Raising a 2-RDM bound without knowing the answer: 5 electrons in 7 orbitals of Co(OH)(CO)₅⁺

Co(OH)(CO)₅⁺, octahedral at the metal. Bond lengths in Å: C6–O7 1.15. We keep 5 electrons in 7 localized ROHF/6-31G orbitals of the doublet, and freeze the other 100. Filled in the mean field: 1 = π(C6–O7), 2 = dxy(Co). Half filled: 3 = d(Co). Empty: 4 = π*(C6–O7), 5 = d′(Co), 6 = outer dxy(Co), 7 = outer p(O7). Outer orbitals lie beyond the valence shells.

H = Σ h_pq E_pq + ½ Σ (pq|rs)(E_pq E_rs − δ_qr E_ps), where E_pq = a_p†a_q + b_p†b_q, and a and b annihilate up and down electrons. Our bounds are for this finite model, defined by these rounded integrals, with h_pq = h_qp, (pq|rs) = (qp|rs) = (rs|pq) and all others zero. Repulsion integrals under 10 were replaced by their mean field. All energies are in millihartree.
h11 = −2096, h22 = −2926, h33 = −2705, h44 = −1743, h55 = −2602, h66 = −734, h77 = −580, h12 = −6, h13 = 1, h14 = −26, h16 = −36, h17 = 162, h23 = 1, h24 = 99, h26 = 410, h34 = 2, h35 = 36, h45 = 3, h46 = −101, h47 = −2, h56 = 1, h57 = 2, h67 = 23
(11|11) = 628, (11|22) = 205, (11|33) = 208, (11|44) = 525, (11|55) = 197, (11|66) = 211, (11|77) = 546, (22|22) = 892, (22|33) = 813, (22|44) = 271, (22|55) = 801, (22|66) = 688, (22|77) = 182, (33|33) = 864, (33|44) = 271, (33|55) = 763, (33|66) = 632, (33|77) = 184, (44|44) = 564, (44|55) = 258, (44|66) = 272, (44|77) = 429, (55|55) = 816, (55|66) = 627, (55|77) = 176, (66|66) = 576, (66|77) = 186, (77|77) = 528
(14|14) = 152, (17|17) = 97, (23|23) = 31, (24|24) = 13, (25|25) = 22, (26|26) = 146, (35|35) = 36, (36|36) = 12, (46|46) = 11, (47|47) = 61
(11|14) = −115, (11|17) = −121, (11|24) = 28, (11|46) = −40, (11|47) = 93, (11|67) = −35, (22|12) = −11, (22|14) = 47, (22|16) = 13, (22|17) = −14, (22|24) = −77, (22|26) = −214, (22|35) = −18, (22|46) = 46, (22|47) = −13, (22|67) = 42, (33|12) = −10, (33|14) = 46, (33|16) = 11, (33|17) = −15, (33|24) = −67, (33|26) = −203, (33|46) = 41, (33|47) = −12, (33|67) = 37, (44|14) = 20, (44|17) = −93, (44|24) = 29, (44|35) = −10, (44|46) = −39, (44|47) = 27, (44|67) = −15, (55|12) = −10, (55|14) = 43, (55|16) = 11, (55|17) = −12, (55|24) = −68, (55|26) = −194, (55|46) = 42, (55|47) = −12, (55|67) = 37, (66|14) = 45, (66|17) = −15, (66|24) = −50, (66|26) = −125, (66|35) = −12, (66|46) = 31, (66|47) = −12, (66|67) = 33, (77|14) = −130, (77|17) = −89, (77|24) = 21, (77|46) = −29, (77|47) = 87, (77|67) = −36
(12|14) = 12, (14|16) = −15, (14|17) = 57, (14|47) = −78, (14|67) = 20, (17|46) = 13, (17|47) = −62, (17|67) = 10, (23|36) = −13, (24|26) = 30, (26|46) = −20, (47|67) = −12

We want a good lower bound on the energy E of the lowest doublet, and will compare with a trial state only at the end. The variational 2-RDM (two-electron reduced density matrix) lower bound, or bootstrap, is a semidefinite program. Its unknowns are the one- and two-body moments (expectation values), and it minimizes ⟨H⟩ under conditions that the true state meets. The moments that it finds, the minimizer, need not be those of any state. They can be taken real, and averaged over spin rotations. For an open shell, averaging over rotations makes the program smaller but the bound weaker. We start with the sum rules ⟨N⟩ = 5, ⟨E_pq N⟩ = 5⟨E_pq⟩ and ⟨S²⟩ = ¾, and with ⟨O†O⟩ ≥ 0 for every O that removes two electrons (the P condition), adds two (Q) or moves one (G). At each step we try further conditions, going on to larger ones, up to a limit, if none gains much. We shortlist them by their results, and from that list keep the cheapest that gains at least half as much as the best.

For orbital 1, say, α1 = a1†a1, β1 = b1†b1, α1′ = 1 − α1, n1 = E11, m1 = 2 − n1, q1 = n1 − 1, S1 is its spin, and z1, s1 and d1 project on zero, single and double occupation. Numbers are computed in floating point unless they are called proved. Proved bounds are rounded outwards. Unproved energies and gains can be off by 1 in their last digit, as we round them so that they add up. Working uses the printed numbers, an expectation value given without working uses the unrounded moments, and a 0 may be a small number rounded.

Step 1. P, Q and G give −8437.440. We show a few of the moments, rounded, in units of 10⁻⁴.
moment | meaning | minimizer
m1 | holes in π(C6–O7) | 558
n4 | electrons in π*(C6–O7) | 557
m2 | holes in dxy(Co) | 138
m1n4 | holes in π(C6–O7) times electrons in π*(C6–O7) | 1036
m1m2 | holes in π(C6–O7) times holes in dxy(Co) | 166
m2n5 | holes in dxy(Co) times electrons in d′(Co) | 164
S2·S3 | spin correlation of dxy(Co) and d(Co) | 24
S1·S4 | spin correlation of π(C6–O7) and π*(C6–O7) | −13
S4·S7 | spin correlation of π*(C6–O7) and outer p(O7) | −13
E41² | a pair from π(C6–O7) to π*(C6–O7) | −3049
E52² | a pair from dxy(Co) to d′(Co) | −1249
E62² | a pair from dxy(Co) to outer dxy(Co) | −817

Erdahl's T1 condition is ⟨O†O + OO†⟩ ≥ 0 for any sum O of products of three annihilators. The three-body terms cancel. T2 is like T1, but for products of a creator followed by two annihilators. The negative eigenvalues of the whole T1 matrix, over spin orbitals, add up to −549 in those units, with most weight on products of the orbitals 245 (16%), 133 (11%), 146 (10%) and 235 (10%). Those of T2 add up to −2524, led by 1†25 (5%), 5†45 (5%), 5†15 (5%) and 2†14 (4%).

To find the numbered tests, we scan thousands of simple inequalities at the minimizer, and pick a few that it breaks, favouring short ones with a large estimated gain.

(1) X = n4 + n7 − m1, the electrons in π(C6–O7), π*(C6–O7) and outer p(O7) less 2, takes integer values, so X² ≥ X.
⟨X⟩ = ⟨n4 + n7 − m1⟩ = 557 + 39 − 558 = 38
⟨X²⟩ = ⟨m1 + n4 + n7 + 2 z1 + 2 d4 + 2 d7 − 2 m1n4 − 2 m1n7 + 2 n4n7⟩ = 558 + 557 + 39 + 2(267) + 2(247) + 2(10) − 2(1036) − 2(75) + 2(18) = 16
⟨½X(X − 1)⟩ = ½(16) − ½(38) = −11, which is impossible.

(2) X = β2′ + β3 − α2′ takes integer values, so X(X − 1) ≥ 0.
⟨½X(X − 1)⟩ = ⟨α2′ − α2′β2′ − α2′β3 + β2′β3⟩ = 69 − 68 − 50 + 34 = −15, which is impossible.

T2′ extends T2 by letting each of its two squares add its own single annihilators, on any of the same orbitals, to O. Braces limit O to some orbitals. Three sets in braces give the orbitals for each of O's three factors. Doublet or quartet limits O to that spin. We can ask that a few orbitals have a positive reduced density matrix, with only the electron numbers and spins that the other orbitals can complete. Its higher moments are new unknowns, shared with any other condition on those orbitals.
A condition's cost is its number of Lagrange multipliers: one for an equation or inequality, and r(r + 1)/2 for each spin block with r rows, which makes 3724 for P, Q and G. Its least eigenvalue is that of its matrix at the current minimizer, in the moments' units, with a row for each distinct product of operators. Its gain is the rise in the bound when we add it and solve again. A density matrix has a row for each allowed state. Higher moments are chosen to make the least eigenvalue as large as possible, even where kept conditions share them.
To search for good orbitals for a type of condition, we estimate the gains of many choices, solve with up to three of the most promising, and list the best. Other candidates may just take the orbitals of a numbered test. In all we solve with 16 conditions, and list 9.
condition | cost | least eigenvalue | gain
(1) alone | 1 | – | 0.122
(2) alone | 1 | – | 0.113
doublet T1 on {3}{2,6}{3,5} | 21 | −22 | 0.204
(2) for every choice of orbitals | 42 | – | 0.113
quartet T2 on {1,3,5} | 45 | −23 | 0.050
T2′ on {2,6}†{3}{2,3} | 81 | −32 | 0.168
density matrix of {2,3,6} | 104 | −3.2 | 0.308
density matrix of {1,4,7} | 104 | −0.41 | 0.201
T1 on {1,2,4,7} | 220 | −13 | 0.342
We keep doublet T1 on {3}{2,6}{3,5}, and the bound rises to −8437.236.

Step 2. The unit is now 10⁻⁵. From here on we mostly pick moments that have changed a lot, or that a test below depends on.
moment | meaning | last minimizer | minimizer
m1 | holes in π(C6–O7) | 5576 | 5570
n6 | electrons in outer dxy(Co) | 403 | 400
S2·S3 | spin correlation of dxy(Co) and d(Co) | 240 | 26
S3·S4 | spin correlation of d(Co) and π*(C6–O7) | −107 | 21
E41E71 | electrons from π(C6–O7) to π*(C6–O7) and from π(C6–O7) to outer p(O7) | −5712 | −5753

The negative eigenvalues of T1 add up to −5738, led by 245 (14%), 235 (10%), 133 (9%) and 146 (8%). Those of T2 add up to −26632, led by 1†25 (5%), 4†15 (4%), 2†23 (4%) and 5†15 (4%).

(3) X = α4 + α6 + α7 − α1′ takes integer values, so X(X − 1) ≥ 0.
⟨½X(X − 1)⟩ = ⟨α1′ − α1′α4 − α1′α6 − α1′α7 + α4α6 + α4α7 + α6α7⟩ = 2785 − 2626 − 112 − 191 + 33 + 2 + 26 = −83, which is impossible.

(4) The spin of π*(C6–O7) can couple to outer dxy(Co) only while that holds one electron, and S4·S6 is −¾ in a singlet and ¼ in a triplet. So S4·S6 ≥ −¾ s6.
⟨¾ s6 + S4·S6⟩ = ¾(54) + (−67) = −26.5, which is impossible.

We solve with 16 conditions, and list 9.
condition | cost | least eigenvalue | gain
(3) alone | 1 | – | 0.198
density matrix of {4,6} | 15 | −6.8 | 0.017
T1 on {1,4,7} | 37 | −55 | 0.158
(4) for every choice of orbitals | 42 | – | 0.011
doublet T1 on {1,7}{2,4,7}{2,4,7} | 120 | −113 | 0.254
T1 on {1,2,4,7} | 220 | −118 | 0.288
quartet T2 on {3,4,5,6} | 300 | −172 | 0.066
density matrices of {1,3,5}, {1,4,7} and {3,4,5} | 312 | −24 | 0.302
T2 on {1,3,4}†{1,4}{1,4,5} | 345 | −386 | 0.103
We keep (3) alone, and the bound rises to −8437.038.

Step 3.
moment | meaning | last minimizer | minimizer
q3 | excess electrons in d(Co) | −363 | −147
s3 | d(Co) singly occupied | 99598 | 99836
S2·S3 | spin correlation of dxy(Co) and d(Co) | 26 | 78
S2·S7 | spin correlation of dxy(Co) and outer p(O7) | −1 | 1
E41E71 | electrons from π(C6–O7) to π*(C6–O7) and from π(C6–O7) to outer p(O7) | −5753 | −5830

The negative eigenvalues of T1 add up to −3913, led by 133 (13%), 245 (13%), 235 (9%) and 134 (7%). Those of T2 add up to −22639, led by 5†15 (4%), 5†45 (4%), 4†15 (4%) and 2†23 (4%).

(5) While dxy(Co) holds one electron, the other orbitals have spin 0 or 1, to make ½ in all. Then S2·S = ½(S² + S2² − (S − S2)²) is ¾ or −¼. So S2·S ≤ ¾ s2.
⟨S2·S⟩ = ⟨¾ s2 + S1·S2 + S2·S3 + S2·S4 + S2·S5 + S2·S6 + S2·S7⟩ = ¾(40) + (−16) + 78 + (−30) + 14 + 0 + 1 = 77
⟨¾ s2 − S2·S⟩ = ¾(40) − 77 = −47, which is impossible.

(6) W = S2·S4 − 3 S2·S3 vanishes unless dxy(Co) has an unpaired electron. If only orbital 4 has one too, W ≥ −¾, and if only 3 has, W ≥ −¾. If both have, W is −½ in the quartet and ½ ± ½√13 in the doublets. So, rounding down, W ≥ −(11/8) s2.
⟨(11/8) s2 + S2·S4 − 3 S2·S3⟩ = (11/8)(40) + (−30) − 3(78) = −209, which is impossible.

We solve with 15 conditions, and list 9.
condition | cost | least eigenvalue | gain
(5) alone | 1 | – | 0.010
(5) for every choice of orbitals | 7 | – | 0.014
quartet T2 on {1,3,5} | 45 | −181 | 0.031
(6) for every choice of orbitals | 210 | – | 0.042
T1 on {1,2,4,7} | 220 | −89 | 0.173
T2′ on {4,5}†{3,4}{3,5} | 231 | −285 | 0.095
density matrices of {1,3,5}, {2,3,6} and {3,4,5} | 312 | −23 | 0.275
density matrices of {1,3,5}, {1,4,7} and {3,4,5} | 312 | −23 | 0.223
density matrix of {1,3,4,5} | 847 | −12 | 0.318
We keep T1 on {1,2,4,7}, and the bound rises to −8436.865.

Step 4. The unit is now 10⁻⁴.
moment | meaning | last minimizer | minimizer
m2 | holes in dxy(Co) | 123 | 114
m2n4 | holes in dxy(Co) times electrons in π*(C6–O7) | 120 | 80
q3n4 | excess electrons in d(Co) times electrons in π*(C6–O7) | −18 | −34
E76 | an electron from outer dxy(Co) to outer p(O7) | −5 | −6
E41E71 | electrons from π(C6–O7) to π*(C6–O7) and from π(C6–O7) to outer p(O7) | −583 | −594

The negative eigenvalues of T1 add up to −328, led by 133 (12%), 134 (11%), 235 (11%) and 115 (7%). Those of T2 add up to −1960, led by 5†45 (5%), 5†15 (5%), 4†15 (5%) and 2†23 (5%).

(7) W = S1·S2 − 2 S2·S3 vanishes unless dxy(Co) has an unpaired electron. If only orbital 1 has one too, W ≥ −¾, and if only 3 has, W ≥ −½. If both have, W is −¼ in the quartet and ¼ ± ½√7 in the doublets. So, rounding down, W ≥ −(9/8) s2.
⟨(9/8) s2 + S1·S2 − 2 S2·S3⟩ = (9/8)(3) + (−2) − 2(7) ≈ −12.6, which is impossible.

We solve with 13 conditions, and list 7.
condition | cost | least eigenvalue | gain
(7) alone | 1 | – | 0.029
doublet T1 on {1,3}{2,3,5}{3,4,5} | 300 | −29 | 0.096
quartet T2 on {3,4,5,6} | 300 | −17 | 0.063
density matrices of {1,3,5}, {2,3,5}, {2,3,6} and {3,4,5} | 416 | −1.8 | 0.272
T2′ on {3,4,5}†{3,4}{4,5} | 423 | −17 | 0.093
T2 on {1,3,4}†{1,4}{1,4,5,7} | 786 | −51 | 0.171
density matrix of {1,3,4,5} | 847 | −1.0 | 0.260
We keep the density matrices of {1,3,5}, {2,3,5}, {2,3,6} and {3,4,5}, and the bound rises to −8436.593.

Step 5.
moment | meaning | last minimizer | minimizer
m2 | holes in dxy(Co) | 114 | 102
q3 | excess electrons in d(Co) | −8 | −24
s3 | d(Co) singly occupied | 9989 | 9973
m1m2 | holes in π(C6–O7) times holes in dxy(Co) | 95 | 99
E41E61 | electrons from π(C6–O7) to π*(C6–O7) and from π(C6–O7) to outer dxy(Co) | 122 | 137

The negative eigenvalues of T1 add up to −256, led by 134 (20%), 115 (13%), 235 (11%) and 236 (7%). Those of T2 add up to −1536, led by 4†15 (8%), 2†23 (7%), 1†13 (5%) and 4†14 (4%).

(8) This tests the amplitude for moving an electron from π*(C6–O7) to outer p(O7) with the T2 operators u = b2†a1a2, v = b2†a1a4 and w = b2†a1a7, writing (u,v) for ⟨u†v + vu†⟩.
(u,u) = ⟨α1α2β2′ + α1′α2′β2⟩ = ⟨β2′ + α1′α2′ − α1′β2′ − α2′β2′⟩ = 51 + 24 − 25 − 50 = 0
(v,v) = ⟨α1β2′α4 + α1′β2α4′⟩ = ⟨α1′ − α1′β2′ − α1′α4 + β2′α4⟩ = 279 − 25 − 258 + 20 = 16
(w,w) = ⟨α1β2′α7 + α1′β2α7′⟩ = ⟨α1′ − α1′β2′ − α1′α7 + β2′α7⟩ = 279 − 25 − 19 + 5 = 240
(u,v) = ⟨−a4†a2α1′ + a4†a2β2′⟩ = −3 + (−2) = −5
(u,w) = ⟨−a7†a2α1′ + a7†a2β2′⟩ = −0 + 0 = 0
(v,w) = ⟨−a7†a4α1′ + a7†a4β2′⟩ = −52 + 3 = −49
For O = 9u + 5v + w, (O,O) = 81(0) + 25(16) + 240 + 90(−5) + 18(0) + 10(−49) = −300, which is impossible.

We solve with 14 conditions, and list 7.
condition | cost | least eigenvalue | gain
(8) alone | 1 | – | 0.009
(8) with any coefficients | 6 | −2.7 | 0.010
T2 on {1,2,4,7}†{2}{1,4,6} | 378 | −2.0 | 0.017
density matrices of {1,3,4}, {1,4,5}, {2,4,6} and {4,5,6} | 416 | −2.0 | 0.208
density matrix of {1,4,5,7} | 847 | −0.90 | 0.124
T1 on {2,3,4,5,6} | 875 | −7.0 | 0.053
T2′ on {4,5,7}†{1,4}{1,3,5} | 1066 | −20 | 0.057
We keep the density matrices of {1,3,4}, {1,4,5}, {2,4,6} and {4,5,6}, and the bound rises to −8436.385.

Step 6. The unit is now 10⁻⁵.
moment | meaning | last minimizer | minimizer
m1 | holes in π(C6–O7) | 5575 | 5534
m1n5 | holes in π(C6–O7) times electrons in d′(Co) | 1197 | 199
n4n5 | electrons in π*(C6–O7) times electrons in d′(Co) | 1073 | 151
E21 | an electron from π(C6–O7) to dxy(Co) | 225 | 311
E64 | an electron from π*(C6–O7) to outer dxy(Co) | −44 | −6

The negative eigenvalues of T1 add up to −1693, led by 134 (23%), 235 (12%), 236 (8%) and 256 (7%). Those of T2 add up to −8655, led by 2†23 (10%), 1†13 (8%), 3†14 (4%) and 2†14 (4%).

(9) This tests the amplitude for moving an electron from π(C6–O7) to π*(C6–O7) with the T2 operators u = b2†a1a2, v = b1†a1a2 and w = b1†a2a4.
(u,u) = ⟨α1α2β2′ + α1′α2′β2⟩ = ⟨β2′ + α1′α2′ − α1′β2′ − α2′β2′⟩ = 504 + 75 − 83 − 486 = 10
(v,v) = ⟨α1β1′α2 + α1′β1α2′⟩ = ⟨β1′ − α1′β1′ + α1′α2′ − β1′α2′⟩ = 2767 − 2631 + 75 − 83 = 128
(w,w) = ⟨β1′α2α4 + β1α2′α4′⟩ = ⟨α2′ − β1′α2′ + β1′α4 − α2′α4⟩ = 504 − 83 + 2473 − 72 = 2822
(u,v) = ⟨−b2†b1 + b2†b1α1′ + b2†b1α2′⟩ = −156 + 106 + 6 = −44
(u,w) = ⟨a4†b2†b1a1⟩ = 44
(v,w) = ⟨−a4†a1β1′ + a4†a1α2′⟩ = −(−461) + 25 = 486
For O = 7u + 5v − w, (O,O) = 49(10) + 25(128) + 2822 + 70(−44) − 14(44) − 10(486) = −2044, which is impossible.

We solve with 22 conditions, and list 10.
condition | cost | least eigenvalue | gain
density matrix of {1,2,4} | 104 | −2.5 | 0.017
quartet T2 on {1,4,6,7} | 300 | −16 | 0.024
T2 on {1,2,4} | 423 | −41 | 0.010
T2 on {1,2}†{1,4}{2,4,6,7} | 570 | −46 | 0.012
density matrix of {1,4,6,7} | 847 | −0.76 | 0.105
T1 on {1,2,4,6,7} | 875 | −13 | 0.060
T2′ on {1,2,4,6,7}†{2}{1,3,5} | 1110 | −123 | 0.015
density matrices of {1,4,6,7} and {2,4,6,7} | 1694 | −0.94 | 0.122
T1 on {1,2,3,4,6,7} | 2695 | −210 | 0.080
T2′ on {1,2,3,4,5,6,7}†{1}{2,3,4,6,7} | 4200 | −94 | 0.036
We keep the density matrix of {1,4,6,7}, and the bound rises to −8436.280.

Step 7. The unit is now 10⁻⁴.
moment | meaning | last minimizer | minimizer
m2 | holes in dxy(Co) | 101 | 99
m1n6 | holes in π(C6–O7) times electrons in outer dxy(Co) | 17 | 7
n6n7 | electrons in outer dxy(Co) times electrons in outer p(O7) | 8 | 0
E64 | an electron from π*(C6–O7) to outer dxy(Co) | −1 | 1
E21E53 | electrons from π(C6–O7) to dxy(Co) and from d(Co) to d′(Co) | 11 | 14

The negative eigenvalues of T1 add up to −143, led by 134 (24%), 235 (12%), 256 (8%) and 133 (7%). Those of T2 add up to −724, led by 2†23 (11%), 1†13 (10%), 3†14 (5%) and 3†25 (4%).

(10) This tests the amplitude for moving an electron from π(C6–O7) to dxy(Co) with the T2 operators u = b2†a2a3, v = b2†a2a5, w = b1†a2a3 and x = b1†a2a5.
(u,u) = ⟨α2β2′α3 + α2′β2α3′⟩ = ⟨α2′ − α2′β2′ − α2′α3 + β2′α3⟩ = 2
(v,v) = ⟨α2β2′α5 + α2′β2α5′⟩ = ⟨α2′ − α2′β2′ − α2′α5 + β2′α5⟩ = 2
(w,w) = ⟨β1′α2α3 + β1α2′α3′⟩ = ⟨α2′ − β1′α2′ + β1′α3 − α2′α3⟩ = 155
(x,x) = ⟨β1′α2α5 + β1α2′α5′⟩ = ⟨α2′ − β1′α2′ + β1′α5 − α2′α5⟩ = 20
(u,v) = ⟨−a5†a3α2′ + a5†a3β2′⟩ = 0
(u,w) = ⟨b2†b1α2′ − b2†b1α3⟩ = −29
(u,x) = ⟨−a5†b2†b1a3⟩ = −8
(v,w) = ⟨−a5†b1†b2a3⟩ = 14
(v,x) = ⟨b2†b1α2′ − b2†b1α5⟩ = 2
(w,x) = ⟨a5†a3β1′ − a5†a3α2′⟩ = 17
For O = 7u − 3v + w + x, (O,O) = 49(2) + 9(2) + 155 + 20 − 42(0) + 14(−29) + 14(−8) − 6(14) − 6(2) + 2(17) = −289, which is impossible.

We solve with 9 conditions, and list 5.
condition | cost | least eigenvalue | gain
(10) with any coefficients | 10 | −5.8 | 0.002
density matrices of {1,2,4,6} and {1,2,4,7} | 1694 | −0.12 | 0.093
T2 on {1,2,3,5} | 2380 | −27 | 0.007
T1 on {1,2,3,4,5,6} | 2695 | −19 | 0.035
quartet T2 on {1,2,3,4,6,7} | 4095 | −13 | 0.037
We keep the density matrices of {1,2,4,6} and {1,2,4,7}, and the bound rises to −8436.187.

We stop here, as the conditions' gains have become small next to their total so far.

How much is still missing? The bound has risen by 1.253, while the sum of T2's negative eigenvalues, in units of 10⁻⁴, has gone from −2524 to −409. But that sum can't see what T2 itself misses, so a small one doesn't mean a small gap. To know, we need an upper bound.
A configuration lists the number of electrons in each orbital. The upper bound comes from a trial state, here the lowest doublet eigenvector, at −8436.080. Its main configurations, with their weights rounded down, are 2210000 96.6%, 0212000 2.3%, 2010200 0.24%, 1211000 0.19%, 0211001 0.18%, 2010020 0.15%. So the gap was 1.360 and is now 0.107, with 92% of it closed.

These seven additions cost 3615. Leaving out each addition in turn would lose 0.000, 0.000, 0.000, 0.287, 0.102, 0.050 and 0.093. So T1 on {1,2,4,7}, for one, could now be dropped. For comparison, P, Q and G would leave 0.599 with all of T1 at a cost of 6958, or 0.005 with all of T2′ at a cost of 74781.

For the member of the multiplet with Sz = S, which S₊ annihilates, instead of the average over rotations, P, Q and G alone would cost 10675 and leave an energy gap of 0.560.

For the conditions that we kept, the Lagrange multipliers write H as a constant plus terms with nonnegative expectation values (a sum-of-squares certificate, too long to print). Rounding them and the trial state, checking in exact arithmetic and rounding the result outwards proves −8436.188 ≤ E ≤ −8436.079.
Evaluating the certificate in the trial state shows where the remaining gap is, rounded so as to add up: 0.014 in P, 0.004 in Q, 0.025 in G, 0.031 in the density matrices of {1,3,5}, {2,3,5}, {2,3,6} and {3,4,5}, 0.018 in the density matrices of {1,3,4}, {1,4,5}, {2,4,6} and {4,5,6}, 0.002 in the density matrix of {1,4,6,7} and 0.013 in the density matrices of {1,2,4,6} and {1,2,4,7}. The other conditions have under 0.001 each.